Ground state of a quantum graph with three independent loops and six Dirichlet ends

The wires are AB, AC, AD, AI, DE, DF, EK, FG, FH, FI, GL, HK, IJ, JL, EO, GO, HO, JO, KO, LO of length 1. On each, the Hamiltonian is −d²/dx². At an end marked O, ψ = 0. At the vertices A to L, ψ is continuous and its outgoing slopes add up to zero. Bound the lowest level λ₁.

Bounds are rounded outwards (lower ones down, upper ones up), and the tabulated energies are rounded up. Gaps come from the printed bounds.

The total length is 20, and cutting AB or AC would isolate a part from O, so rearrangement onto an interval with one free end gives λ₁ ≥ π²/1600 ≥ 0.00616.

The torsion function w solves −w″ = 1. Its vertex values, named after the vertices, obey Σ(own − neighbour's)/ℓ = Σℓ/2, summed over a vertex's wires, of lengths ℓ:

4A − B − C − D − I = 2
−2A + 2B = 1
−2A + 2C = 1
−2A + 6D − 2E − 2F = 3
−2D + 6E − 2K = 3
−D + 4F − G − H − I = 2
−2F + 6G − 2L = 3
−2F + 6H − 2K = 3
−2A − 2F + 6I − 2J = 3
−2I + 6J − 2L = 3
−2E − 2H + 6K = 3
−2G − 2J + 6L = 3

So (A, B, C, D, E, F, G, H, I, J, K, L) = (55, 59, 59, 43, 25, 37, 23, 23, 43, 25, 20, 20)/8.

wire | ℓ | w, with x from the first end | maximum | ∫w | ∫w²
AB | 1 | 55/8 + x − x²/2 | 59/8 at B | 173/24 | 51.98
AC | 1 | 55/8 + x − x²/2 | 59/8 at C | 173/24 | 51.98
AD | 1 | 55/8 − x − x²/2 | 55/8 at A | 149/24 | 38.73
AI | 1 | 55/8 − x − x²/2 | 55/8 at A | 149/24 | 38.73
DE | 1 | 43/8 − 7x/4 − x²/2 | 43/8 at D | 13/3 | 19.20
DF | 1 | 43/8 − x/4 − x²/2 | 43/8 at D | 61/12 | 25.89
EK | 1 | 25/8 − x/8 − x²/2 | 25/8 at E | 139/48 | 8.42
FG | 1 | 37/8 − 5x/4 − x²/2 | 37/8 at F | 23/6 | 14.95
FH | 1 | 37/8 − 5x/4 − x²/2 | 37/8 at F | 23/6 | 14.95
FI | 1 | 37/8 + 5x/4 − x²/2 | 43/8 at I | 61/12 | 25.89
GL | 1 | 23/8 + x/8 − x²/2 | 2.883 at x = 1/8 | 133/48 | 7.69
HK | 1 | 23/8 + x/8 − x²/2 | 2.883 at x = 1/8 | 133/48 | 7.69
IJ | 1 | 43/8 − 7x/4 − x²/2 | 43/8 at I | 13/3 | 19.20
JL | 1 | 25/8 − x/8 − x²/2 | 25/8 at J | 139/48 | 8.42
EO | 1 | 25/8 − 21x/8 − x²/2 | 25/8 at E | 79/48 | 3.52
GO | 1 | 23/8 − 19x/8 − x²/2 | 23/8 at G | 73/48 | 3.00
HO | 1 | 23/8 − 19x/8 − x²/2 | 23/8 at H | 73/48 | 3.00
JO | 1 | 25/8 − 21x/8 − x²/2 | 25/8 at J | 79/48 | 3.52
KO | 1 | 5/2 − 2x − x²/2 | 5/2 at K | 4/3 | 2.30
LO | 1 | 5/2 − 2x − x²/2 | 5/2 at L | 4/3 | 2.30

For a positive function, the least value of −w″/w is a lower bound (Barta), so λ₁ ≥ 1/max w ≥ 0.1355. As a trial state, w gives λ₁ ≤ ∫w/∫w² ≈ 73.67/351.4, at most 0.2097.

Grounding one more vertex (ψ = 0 there) gives a lowest level of at most λ₂. The new torsion function peaks at 7/3 for A, 3.631 for B, 3.631 for C, 3.421 for D, 6.006 for E, 149/34 for F, 6.424 for G, 6.424 for H, 3.421 for I, 6.006 for J, 6.708 for K and 6.708 for L. With A grounded it has B = 1/2, C = 1/2, D = 11/6, E = 5/3, F = 7/3, G = 11/6, H = 11/6, I = 11/6, J = 5/3, K = 5/3, L = 5/3 and peaks at F, so Barta gives λ₂ ≥ 0.428.

With more digits, the energy of w is 73.66667/351.3854 ≈ 0.209646, and its variance is 20/351.3854 − 0.209646² ≈ 0.01297. Temple's bound is 0.209646 − 0.01297/(0.428 − 0.209646), so λ₁ ≥ 0.1502, above Barta's 0.1355. Each further step solves −v″ = w and replaces w by v. The table gives its energy and variance, and Temple's bound both with λ₂ ≥ 0.428 and with λ₂ ≥ 0.782, which an exact count of levels proves.

step | upper | variance | lower, with 0.428 | with 0.782 | smaller gap/upper | time so far
1 | 0.20965 | 0.01297 | 0.1502 | 0.1869 | 11% | <1 ms
2 | 0.19849 | 0.000416 | 0.19667 | 0.19777 | 0.36% | 3 ms
3 | 0.1978442 | 2.53×10⁻⁵ | 0.197734 | 0.197800 | 0.022% | 5 ms
4 | 0.1978040 | 1.6×10⁻⁶ | 0.1977970 | 0.1978012 | 0.0014% | 7 ms